Searching for the best lower bound from a fixed number of operators: 4 electrons in 3 orbitals of [H₂N···H···NH₂]⁻ with H1 1.13 Å from N2 and 1.41 Å from N5

The reacting complex [H₂N···H···NH₂]⁻, with H1 1.13 Å from N2 and 1.41 Å from N5, in a straight line. We keep 4 electrons in 3 localized RHF/cc-pVDZ orbitals, and freeze the other 16. Filled in the mean field: 1 = σ(H1–N2), 2 = p(N5). Empty: 3 = σ*(N2–H1–N5).

Let a_p and b_p remove an up and a down electron from orbital p, and E_pq = a_p†a_q + b_p†b_q. Then H = Σ h_pq E_pq + ½ Σ (pq|rs) (E_pq E_rs − δ_qr E_ps) is defined by these rounded integrals, with h_pq = h_qp and (pq|rs) = (qp|rs) = (rs|pq). Any others are set to zero. That can drop small repulsion integrals, apart from their mean field, which we add to h. With that and the rounding, this H is only a model of the active space. Energies are in millihartree.
h11 = −1727, h22 = −1231, h33 = −808, h12 = 91, h13 = 37, h23 = −45
(11|11) = 761, (11|22) = 267, (11|33) = 614, (22|22) = 614, (22|33) = 384, (33|33) = 645
(12|12) = 5, (13|13) = 135, (23|23) = 38
(11|12) = −9, (11|13) = 72, (11|23) = 65, (22|12) = 3, (22|13) = −59, (22|23) = −64, (33|12) = −21, (33|13) = −38, (33|23) = 46
(12|13) = 20, (12|23) = −9, (13|23) = −4

E₀ is the lowest energy of this finite-basis H for 4 electrons with total spin 0. ⟨H⟩ is linear in the moments γ_pq = ⟨E_pq⟩ and Γ(pq|rs) = ⟨E_pq E_rs⟩ − δ_qr γ_ps, the spin-free one- and two-electron reduced density matrices (RDMs). As H is real, we can take the state to be real, with γ_pq = γ_qp and Γ(pq|rs) = Γ(rs|pq) = Γ(qp|sr). Minimizing ⟨H⟩ over all values of the moments that meet a chosen set of necessary conditions is a semidefinite program, and gives a lower bound (the variational 2-RDM method, or bootstrap).

Our operators are the excitations E_pq, the triplet excitations M_pq = √6 b_p†a_q, the singlet pairs S_pq = b_q a_p + b_p a_q, the triplet pairs T_pq = √6 a_q a_p, the hole pairs S† and T†, and c_p = √2 a_p and c†. The square roots only clear fractions. Averaging a state over all directions of its spin leaves γ and Γ unchanged, so we always do so, for trial states too. Then γ and Γ determine the averages of our operators' products. Normal ordering gives
⟨M_pq†M_rs⟩ = 3δ_pr γ_qs − Γ(qp|rs) − 2Γ(qs|rp)
⟨S_pq†S_rs⟩ = Γ(pr|qs) + Γ(ps|qr)
For holes, add 2δ_pq w_rs + 2δ_rs w_pq − δ_ps w_rq − δ_rq w_ps to each Γ(pq|rs), where w = δ − γ.

The N-representability conditions that we impose are:
- Sum rules, two for the number of electrons and one for the total spin: R = Σ γ_pp − 4, R_pq = Σ_r Γ(pq|rr) − 3γ_pq and V_pq = Σ_r Γ(pr|rq) are zero.
- Box bounds: 0 ≤ γ_pp ≤ 2, 0 ≤ Γ(pp|qq) ≤ 4, and any other γ is within ±1 and Γ within ±2.
- ⟨A†A⟩ ≥ 0 for each single operator A above.
- The square O†O has ⟨O†O⟩ ≥ 0 for every real combination O of the operators in a chosen basis, so that their moment matrix ⟨A†B⟩ is positive semidefinite. It has a block for each type of operator, and the constant 1 counts as type E. Complete blocks give the P (S, T), Q (S†, T†) and G (E, M) conditions. With only two holes, Q alone would already be exact.

This H is small enough to diagonalize, so we do that first. To make a trial state, we take the main kets of the exact lowest state, and optimize and round their amplitudes. This trial state, which we don't normalize, gives an upper bound. In its kets, pq creates the singlet pair a_p†b_q† + a_q†b_p†, and pp creates a_p†b_p†.
ψ = 50|11 22⟩ − 3|22 33⟩ − |11 33⟩
Its energy is U ≈ −3492.223, and its correlation energy, counted from its first ket, is 9.2. The orbitals hold 1.99, 2.00 and 0.01 electrons. By the gap we mean U minus the lower bound, and by a gain or loss a rise or fall of the lower bound. We also solve with complete blocks beforehand, and use that bound and E₀ to judge our progress and decide when to stop.

We start with an empty basis. The bound is then −5405.

We may add 12 operators, and want the smallest gap. We first choose them greedily. At each step we look for single operators or small groups that would rule out the current minimizer, and shortlist them, mainly by cheap estimates that use ψ. We try each candidate by solving again, and keep the one that raises the bound most per operator. Those that we show or work through are picked afterwards: the winner, and a sample that favours large gains and violations. Choices are made before rounding, and ties or very near ties are broken arbitrarily. Gains, losses and computed bounds follow from the rounded gaps, so a very small gain or loss shows as zero. Moments, matrix entries, weights and other diagnostics are each rounded from unrounded values, so they can disagree in the last digits, or show as zero when small. Numbers are computed in floating point unless they are called proved. Proved bounds are rounded outwards, and the windows between them come from the printed numbers, as do percentages. By the minimizer we mean the optimal moments, taken near their analytic centre if they aren't unique.

The dual solution is a certificate: it writes ⟨H⟩ as the bound plus nonnegative terms, such as weighted squares. A term's slack is its value in ψ, so the slacks add up to the gap and show where the bound, or ψ, falls short. In a tight certificate, an operator's square can therefore have a large weight only if the operator nearly annihilates ψ. A certificate's split into squares isn't unique, so squares that we quote in different places can come from different splits.

Step 1. The gap is 1913. We try 22 candidates, and show 11.
Terms with most slack, taking at most one from each block: 198(2 − Γ(22|23)) has 396; 187(2 + Γ(11|13)) has 373; 135(2 + Γ(13|13)) has 254.
(a) The minimizer has Γ(11|13) = −2 (0.00 in ψ; coefficient 144 in ⟨H⟩, counting every term with this moment), γ13 = 0.67 (0.00 in ψ; coefficient 74 in ⟨H⟩), γ11 = 2, γ33 = 0, Γ(11|11) = 2, Γ(11|33) = 0 and Γ(13|31) = 0. For O = M11 − M13,
⟨O†O⟩ = [3γ11 − 3Γ(11|11)] + [3γ33 − 2Γ(11|33) − Γ(13|31)] − 2[3γ13 − 3Γ(11|13)] = 0.00 + 0.00 − 16.02 = −16.02, against less than 0.1 in ψ.
Adding M11 and M13 would constrain Γ(11|13), whose box-bound term has slack 373. They gain 506.
(b) The minimizer has Γ(22|23) = 2 (0.00 in ψ; coefficient −128 in ⟨H⟩), γ23 = −0.67 (0.00 in ψ; coefficient −90 in ⟨H⟩), γ22 = 2, Γ(22|22) = 2, Γ(22|33) = 0 and Γ(23|32) = 0. For O = M22 + M23,
⟨O†O⟩ = [3γ22 − 3Γ(22|22)] + [3γ33 − 2Γ(22|33) − Γ(23|32)] + 2[3γ23 − 3Γ(22|23)] = 0.00 + 0.00 − 16.02 = −16.02, against less than 0.1 in ψ.
Adding M22 and M23 would constrain Γ(22|23), whose box-bound term has slack 396. They gain 484.
(c) For O = S23 − 0.6 S22,
⟨O†O⟩ = [Γ(22|33) + Γ(23|32)] + 0.72Γ(22|22) − 2.4Γ(22|23) = 0.00 + 1.44 − 4.80 = −3.36, against 1.4 in ψ.
Adding S22 and S23 would constrain Γ(22|23), whose box-bound term has slack 396. They gain 388.
Gains from other candidates: E13, E31 and E33 → 320; M11, M13 and M32 → 681; M12 and M22 → 48; M13 and M31 → 261; S11 and S13 → 385; S11, S23 and S33 → 381; S11† and S13† → 506; S12†, S22† and S23† → 694.
We keep M11 and M13. Since M13 puts an electron into the nearly full σ(H1–N2), it nearly annihilates ψ, and its square averages to only 0.022 there. The new certificate has M13 in the square of M13 − 0.74 M11, with weight 53.

In tables, O combines the new operators, and perhaps some already in the basis, so that its square has a negative average at the minimizer.

Step 2. The gap is 1407. We try 22 candidates, and show 9.
The off-diagonal moments that lower the minimizer's energy most, relative to ψ, are Γ(11|23) = −2 (0.00 in ψ; coefficient 130 in ⟨H⟩), Γ(22|23) = 2 (0.00 in ψ; coefficient −128 in ⟨H⟩) and Γ(13|13) = −2 (−0.12 in ψ; coefficient 135 in ⟨H⟩).
The minimizer has Γ(12|13) = −2 (0.00 in ψ; coefficient 40 in ⟨H⟩), γ11 = 2, γ33 = 0, Γ(11|22) = 4, Γ(11|33) = 0, Γ(12|21) = −2 and Γ(13|31) = 0. For O = M13 − M21,
⟨O†O⟩ = [3γ33 − 2Γ(11|33) − Γ(13|31)] + [3γ11 − 2Γ(11|22) − Γ(12|21)] + 6Γ(12|13) = 0.00 + 0.00 − 12.00 = −12.00, against less than 0.1 in ψ.
Adding M21 would constrain Γ(12|13), whose box-bound term has slack 80. It gains 80.
Other candidates:
add | O | ⟨O†O⟩ | in ψ | gain
M12 | M11 + M12 | −6.0 | 0.02 | 222
M22 | M13 + M22 | −12 | <0.1 | 120
M22, M23 | M22 + M23 | −16 | <0.1 | 758
M31 | M13 − 0.6 M31 | −5.0 | 1.7 | 262
M32 | M13 + 0.6 M32 | −5.0 | 2.2 | 175
M33 | M13 − M33 | −12 | <0.1 | 120
S22, S23 | S23 − 0.6 S22 | −3.4 | 1.4 | 389
S22†, S23† | S22† − S23† | −11 | <0.1 | 484
We keep M22 and M23. Since M23 puts an electron into the nearly full p(N5), it nearly annihilates ψ, and its square averages to only 0.0024 there. The new certificate has M23 in the square of M23 + 0.6 M22 − 0.21 M11 + …, with weight 61, and its cross terms with M23 supply 26 of the coefficient 130 of Γ(11|23) in ⟨H⟩.

Steps 3 to 7, showing only what we keep:
step | gap | add | O | ⟨O†O⟩ | in ψ | gain
3 | 649 | M31 | M13 − 0.6 M31 | −5.0 | 1.7 | 278
4 | 371 | M12 | M12 + M23 | −12 | <0.1 | 281
5 | 89.6 | M32 | M23 − 0.6 M32 | −5.0 | 2.0 | 76.3
6 | 13.34 | M21 | M12 − M21 | −12 | <0.1 | 12.60
7 | 0.744 | S11†, S33† | S11† + 0.06 S33† | −0.0043 | 0 | 0.608

With 10 operators added, the bound is −3492.359 and the gap is 0.136. We stop here, because the gap is already small enough. From now on we allow only 10 operators, instead of 12.

Later choices can make earlier ones redundant, so we next try swaps. We take out each of the added operators in turn, try up to 20 likely others in its place, and list the best of them. For up to seven rounds we make the best swap, unless it gains very little. After the first round, a table may show only the best swap and a random sample of the others.

Swap 1. The gap is 0.136.
Slack in each block or other part of the certificate, leaving out any that rounds to zero: M 0.111, S† 0.025.
Terms with most slack: the square of M11 + 0.81 M22 − 0.11 M21 + 0.07 M13 + … with weight 324 has 0.106; the square of S11† + 0.06 S33† with weight 405 has 0.026.
take out | gap without it | put in | gap then
M11 | 440 | M33 | 0.136
M12 | 10.53 | S22† | 0.443
M13 | 90.6 | S13† | 5.87
M21 | 12.15 | S22† | 1.637
M22 | 441 | M33 | 0.136
M23 | 186.6 | S22† | 107.8
M31 | 0.707 | S12† | 0.330
M32 | 75.4 | S22† | 0.187
S11† | 0.744 | S22† | 0.137
S33† | 0.744 | S13† | 0.659
These swaps would gain very little, if anything, so we stop.

A greedy search favours the blocks that it has already opened. So for each block that lacks more than 3 operators at the start, we also try filling it first, and using the others only once it stops gaining. In both stages we undo any last steps that gain little per operator. These are the operators picked, with the gap after each:
Block E first: E13 and E31 → 1660; E12, E23 and E33 → 705; E21 → 144.4; E32 → 64.7; E22 → 15.29; the constant → 9.75.
Block M first: we end with the same operators as the greedy search.
Block S first: S12, S13, S23 and S33 → 977; S11 → 493; S22 → 170.8; T13 and T23 → 81.1; S22† and S23† → 63.1.
Block S† first: S11† and S13† → 1407; S33† → 1085; S12† → 847; S23† → 460; S22† → 0.110.
We also try a beam search, with a tighter shortlist. It extends each basis by only its most promising candidates, and keeps the best four such bases of each size, counting those with equal gaps as one. It ends with the same operators as the greedy search.

We can also work downwards, by completing blocks and then repeatedly dropping the new operators that the certificate needs least, until few enough are left:
blocks completed | new operators | gap with them all | left after pruning | gap
all | 43 | 0.110 | M13, M31, M32, M33, S11†, S12†, S13†, S22†, S23†, S33† | 0.110

The best choice that we kept is S11†, S12†, S13†, S22†, S23† and S33†, with a gap of 0.110 against the greedy 0.136. It has 2 operators in common with the greedy choice.

Completing every block, which gives all of P, Q and G, would leave a gap of 0.110. Adding the T1 and T2 conditions as well, ⟨O†O + OO†⟩ ≥ 0 for every cubic O, would leave 0.110.

For a proof in whole numbers, we take the conditions that we chose, and leave out operators or split blocks wherever that loses little. We then search for whole numbers near their sum-of-squares certificate for 100⟨H⟩, by lattice reduction and simulated annealing, having found nothing good enough for 20⟨H⟩ or 40⟨H⟩. Each Gram matrix Z below is given by its lower triangle. It is positive semidefinite, since in Gaussian elimination every pivot is positive, and so Σ Z_AB ⟨A†B⟩ ≥ 0.

S12†: 82771
S13†: 1900 55793
S11†: −2800 5500 53287
S22†: −2200 −450 125 50253
S23†: −1500 −3600 1000 −5550 40108
S33†: −200 0 3375 950 −50 234
Pivots: 82771, 55749, 52637, 50192, 39192, 0.45

Sum rules: 105824 R − 24396 R11 + 3000 R12 − 8800 R13 − 31663 R22 + 9200 R23 + 29929 R33 − 44128 V11 + 6400 V12 + 1200 V13 − 38143 V22 + 200 V23 + 1835 V33
Subtract the averages of all these from 100⟨H⟩. For example, these coefficients of 100⟨H⟩ split as follows:
Γ(12|21): 500 = 82771 (S†) − 82271 (sum rules)
Γ(13|13): 13500 = 13500 (S†)
Γ(13|31): 13500 = 55793 (S†) − 42293 (sum rules)
Γ(23|23): 3800 = 3800 (S†)
Γ(23|32): 3800 = 40108 (S†) − 36308 (sum rules)
The remainder is −349144 − 22γ22 − 12Γ(11|22) + 74Γ(11|33) + 26Γ(22|33) + 18Γ(33|33), which by the box bounds is at least −349236.
So E₀ ≥ −349236/100. The computed bound was −3492.333, so this shorter proof gives up 0.027.

With the trial state, we have proved −3492.360 ≤ E₀ ≤ −3492.222, a window of 0.138, or 1.5% of ψ's correlation energy. Our earlier diagonalization gave E₀ ≈ −3492.333, so the lower bound is off by 0.027 and the upper by 0.111.